Be³⁺ beside a point charge of −3 at a separation of 1, lowest π state: a lower bound from the local energy, built term by term

An electron moves around two fixed point charges on the z axis: A, of charge 4, at z = −0.5, and B, of charge −3, at z = 0.5. Its distances are a from A and b from B. E is the lowest level with angular momentum 1 about the z axis. In atomic units, without the constant Coulomb energy between A and B,
  H = −∇²/2 + V, with V = 3/b − 4/a.
A large variational calculation gives E ≈ −0.272004 (computed), and the continuum for this symmetry starts at 0. The task is to prove a lower bound without a basis set.

Use the prolate spheroidal coordinates λ = a + b and μ = a − b, and let p = λ² − μ², so that λ ≥ 1, −1 ≤ μ ≤ 1 and V = 14μ/p − 2λ/p. The lowest state is unique and has no nodes beyond those that its symmetry forces, so it is χ times a function of λ and μ, where χ = x + iy. As ∇²χ = 0, ∇²(χf) = χΔf, where Δf = ∇²f + 2∇χ·∇f/χ. Then
  |∇λ|² = 4(λ² − 1)/p, |∇μ|² = 4(1 − μ²)/p, ∇λ·∇μ = 0, Δλ = 16λ/p, Δμ = −16μ/p.

The local energy of φ = χ exp(−S) is
  W = Hφ/φ = V + ΔS/2 − |∇S|²/2.
For any state ψ of this form, integration by parts gives ⟨ψ|H − W|ψ⟩ = ∫|∇ψ − ψ∇φ/φ|²/2 ≥ 0, so E ≥ inf W (Barta's inequality). Here S must be finite inside the region. It may have cusps, but no kink across a surface, which would add a delta function to W. W is concave in the coefficients of S, so optimizing them is a convex problem with one constraint for each configuration, and only a few constraints are active. Adding a multiple of f to S changes W at the rate Δf/2 − ∇S·∇f. It can raise the best bound by at most its coefficient times the sum of these rates, weighted by the active constraints' Lagrange multipliers. Limits are for ε → 0⁺. Where W diverges, the constraint is that its leading coefficient is not negative, and the rates are those of that coefficient. The rates use the printed coefficients. Multipliers and optimized values are only computed. The multipliers add up to 1, apart from those where W diverges, and negligible ones are left out. “Proved” means that W ≥ the bound, with its denominators cleared, was verified rigorously for all configurations by Bernstein subdivision. Proved bounds are rounded down, and the gaps and their percentages come from the bounds and E as printed.

Start with S = αλ + βμ, for which
  W = −2α²(λ² − 1)/p − 2β²(1 − μ²)/p + 2(4α − 1)λ/p + 2(7 − 4β)μ/p.
With β = 1.4 and α = 0.7, E ≥ −0.99 is proved, which leaves a gap of 0.72 to the computed E.
At the optimum, the active constraints are:
  (1) λ = 1/ε + 1, μ = 0 (far away, in the midplane): W → −2α², multiplier 0.79
  (2) λ = 1, μ = −0.51 (between A and B, 0.25 from A): W = −2β² + 80000α/7399 + 40800β/7399 − 91400/7399, multiplier 0.21
Constraint (1) lies on λ = 1/ε + 1, where
  W → −2α².

Each new term comes from a scan of simple ones, with constants sized from the variational wave function. Every candidate in turn is added, with all the coefficients roughly optimized, and one is picked by how much of the gap it closes, with a penalty for a long Δf. The other candidates shown are sampled afterwards, favouring those that gain, but leaving out any that beat it or nearly tie. Pairs of the candidates shown are tried too, though some may be skipped. A pair is kept only if it looks clearly better than those tried that include the term picked and have no tiny coefficient. The search also tries dropping a term that it added earlier, or changing any constant in it. These tries are reported only when they are adopted.

Round 1. About 50 candidates are tried for a term γf, including these:
  f = 1/λ², Δf = −8(3/λ⁴ + 1/λ²)/p.
  f = 1/(3 + μ), Δf = (16μ/(3 + μ)² + 8(1 − μ²)/(3 + μ)³)/p.
  f = μ/λ, Δf = −8(μ/λ³ + 3μ/λ)/p.
  f = ln(2 + λ), Δf = (16λ/(2 + λ) − 4(λ² − 1)/(2 + λ)²)/p.
One more from the sample is left out, because its weighted sum of rates is unreliable.
With all the coefficients optimized again:
  f | rates at (1), (2) | weighted sum | best γ | bound
  1/λ² | 0, −22 | −4.6 | −0.74 | −0.50
  1/(3 + μ) | 0, 0.27 | 0.057 | 1.0 | −0.93
  μ/λ | 0, 5.4 | 1.1 | 0.40 | −0.67
  ln(2 + λ) | 0, 3.6 | 0.76 | 1.3 | −0.31
Keep ln(2 + λ), so that S = αλ + βμ + γ ln(2 + λ).
With γ = 1.3, β = 1.34 and α = 0.33, E ≥ −0.313 is proved, which leaves a gap of 0.041.
At the optimum, the active constraints are:
  (1) λ = 4.6, μ = −0.5 (2.1 from A): multiplier 0.98
  (2) λ = 1, μ = −0.5 (between A and B, 0.25 from A): W = −2β² + 32α/3 + 16β/3 + 32γ/9 − 12, multiplier 0.02
Constraint (2) lies on λ = 1, where
  W = −2β² + 2(12α + 4γ − 3)/(3(1 − μ²)) + 2(7 − 4β)μ/(1 − μ²).

Round 2. About 45 candidates are tried for a term δf, including these:
  f = λμ², Δf = 8(λ − 3λμ²)/p.
  f = 1/λ, Δf = −8(1/λ³ + 1/λ)/p.
  f = ln(3 − μ), Δf = (16μ/(3 − μ) − 4(1 − μ²)/(3 − μ)²)/p.
One more from the sample is left out, because its weighted sum of rates is unreliable.
With all the coefficients optimized again:
  f | rates at (1), (2) | weighted sum | best δ | bound
  λμ² | 0.60, 6.7 | 0.72 | 0.013 | −0.305
  1/λ | 0.052, −11 | −0.17 | −0.13 | −0.300
  ln(3 − μ) | −0.0056, −0.16 | −0.0087 | −3.0 | −0.286
Keep ln(3 − μ), so that S = αλ + βμ + γ ln(2 + λ) + δ ln(3 − μ).
With δ = −3, γ = 1.23, β = 0.53 and α = 0.31, E ≥ −0.2861 is proved, which leaves a gap of 0.014.
At the optimum, the active constraints are:
  (1) λ = 4.8, μ = −0.29 (2.3 from A): multiplier 0.53
  (2) λ = 4.8, μ = −1 (on the axis, 1.9 from A): multiplier 0.44
  (3) λ = 1, μ = −0.27 (between A and B, 0.37 from A): multiplier 0.03
Constraint (2) lies on μ = −1, where
  W = 8γλ/((2 + λ)(λ² − 1)) − 2γ/(2 + λ)² + 2(4β − δ − 7)/(λ² − 1) + 2(4α − 1)λ/(λ² − 1) − 2(α + γ/(2 + λ))².

Round 3. Try other constants in the term ln(2 + λ), written as ln(k + λ):
  k = 0.3: −0.2808
  k = 1: −0.2745
  k = 5: −0.3045
  k = 10: −0.3184
Keep k = 1, so that S = αλ + βμ + γ ln(1 + λ) + δ ln(3 − μ).
With δ = −3.04, γ = 0.717, β = 0.52 and α = 0.362, E ≥ −0.2746 is proved, which leaves a gap of 0.0026.
At the optimum, the active constraints are:
  (1) λ = 4.8, μ = −0.28 (2.3 from A): multiplier 0.57
  (2) λ = 4.8, μ = −1 (on the axis, 1.9 from A): multiplier 0.41
  (3) λ = 1, μ = −0.28 (between A and B, 0.36 from A): multiplier 0.02

Round 4. About 40 candidates are tried for a term ηf, including these:
  f = ln(λ), Δf = 4(1/λ² + 3)/p.
  f = ln(100 + λ² − μ²), Δf = (16(λ² − μ² − λ⁴ + μ⁴)/(100 + λ² − μ²)² − 8(2 − 5λ² − 5μ²)/(100 + λ² − μ²))/p.
  f = ln(5 + λ), Δf = (16λ/(5 + λ) − 4(λ² − 1)/(5 + λ)²)/p.
  f = μ³, Δf = 24(μ − 3μ³)/p.
  f = μ⁴, Δf = 16(3μ² − 7μ⁴)/p.
  f = λμ².
  f = 1/λ².
With all the coefficients optimized again:
  f | rates at (1), (2), (3) | weighted sum | best η | bound
  ln(λ) | −0.12, −0.13, 8.7 | 0.052 | 0.046 | −0.27296
  ln(100 + λ² − μ²) | 0.0026, 0.011, 0.11 | 0.0082 | 0.16 | −0.27316
  ln(5 + λ) | −0.0396, −0.0413, 1.45 | −0.011 | −0.13 | −0.27339
  μ³ | −0.17, 1.1, −4.1 | 0.27 | 0.0030 | −0.27398
  μ⁴ | 0.087, −1.5, 2.2 | −0.52 | −0.0013 | −0.27411
  λμ² | 1.1, −3.7, 6.6 | −0.76 | no gain (meaning under about 1% of what is left to gain)
  1/λ² | 0.025, 0.026, −17 | −0.32 | −0.012 | −0.27325
Keep ln(λ), so that S = αλ + βμ + γ ln(1 + λ) + δ ln(3 − μ) + η ln(λ).
With η = 0.05, δ = −3.04, γ = 0.62, β = 0.5196 and α = 0.36762, E ≥ −0.273 is proved, which leaves a gap of 0.0010.
At the optimum, the active constraints are:
  (1) λ = 5.7, μ = −1 (on the axis, 2.4 from A): multiplier 0.46
  (2) λ = 5.8, μ = −0.28 (2.8 from A): multiplier 0.37
  (3) λ = 2.1, μ = −0.28 (0.91 from A): multiplier 0.16
  (4) λ = 2, μ = −1 (on the axis, 0.50 from A): multiplier 0.01

Round 5. About 35 candidates are tried for a term ζf, including these:
  f = μ⁴.
  f = μ³.
  f = 1/(1.5 + μ), Δf = (16μ/(1.5 + μ)² + 8(1 − μ²)/(1.5 + μ)³)/p.
  f = 1/(3 + μ).
  f = 1/λ.
With all the coefficients optimized again:
  f | rates at (1), (2), (3), (4) | weighted sum | best ζ | bound
  μ⁴ | −1.0, 0.060, 0.46, −11 | −0.47 | −0.0013 | −0.27262
  μ³ | 0.76, −0.11, −0.88, 8 | 0.25 | 0.0030 | −0.27249
  1/(1.5 + μ) | −1.0, 0.12, 0.95, −11 | −0.37 | −0.0022 | −0.27268
  1/(3 + μ) | −0.064, 0.018, 0.14, −0.67 | −0.0071 | −0.10 | −0.27255
  1/λ | 0.035, 0.033, −0.12, −0.23 | 0.0068 | 0.032 | −0.27285
Keep μ³, so that S = αλ + βμ + γ ln(1 + λ) + δ ln(3 − μ) + η ln(λ) + ζμ³.
With ζ = 0.003, η = 0.05, δ = −3.2, γ = 0.618, β = 0.47287 and α = 0.3675, E ≥ −0.27251 is proved, which leaves a gap of 0.00051.

In all, S = 0.3675λ + 0.47287μ + 0.618 ln(1 + λ) − 3.2 ln(3 − μ) + 0.05 ln(λ) + 0.003μ³
gives E ≥ −0.27251. The gap is 0.070% of the first one, and 0.19% of the binding energy. Optimized, all the terms give −0.27249, and leaving out one that was added earlier would give:
  without ln(1 + λ): −0.2866
  without ln(3 − μ): −0.2863
  without ln(λ): −0.27398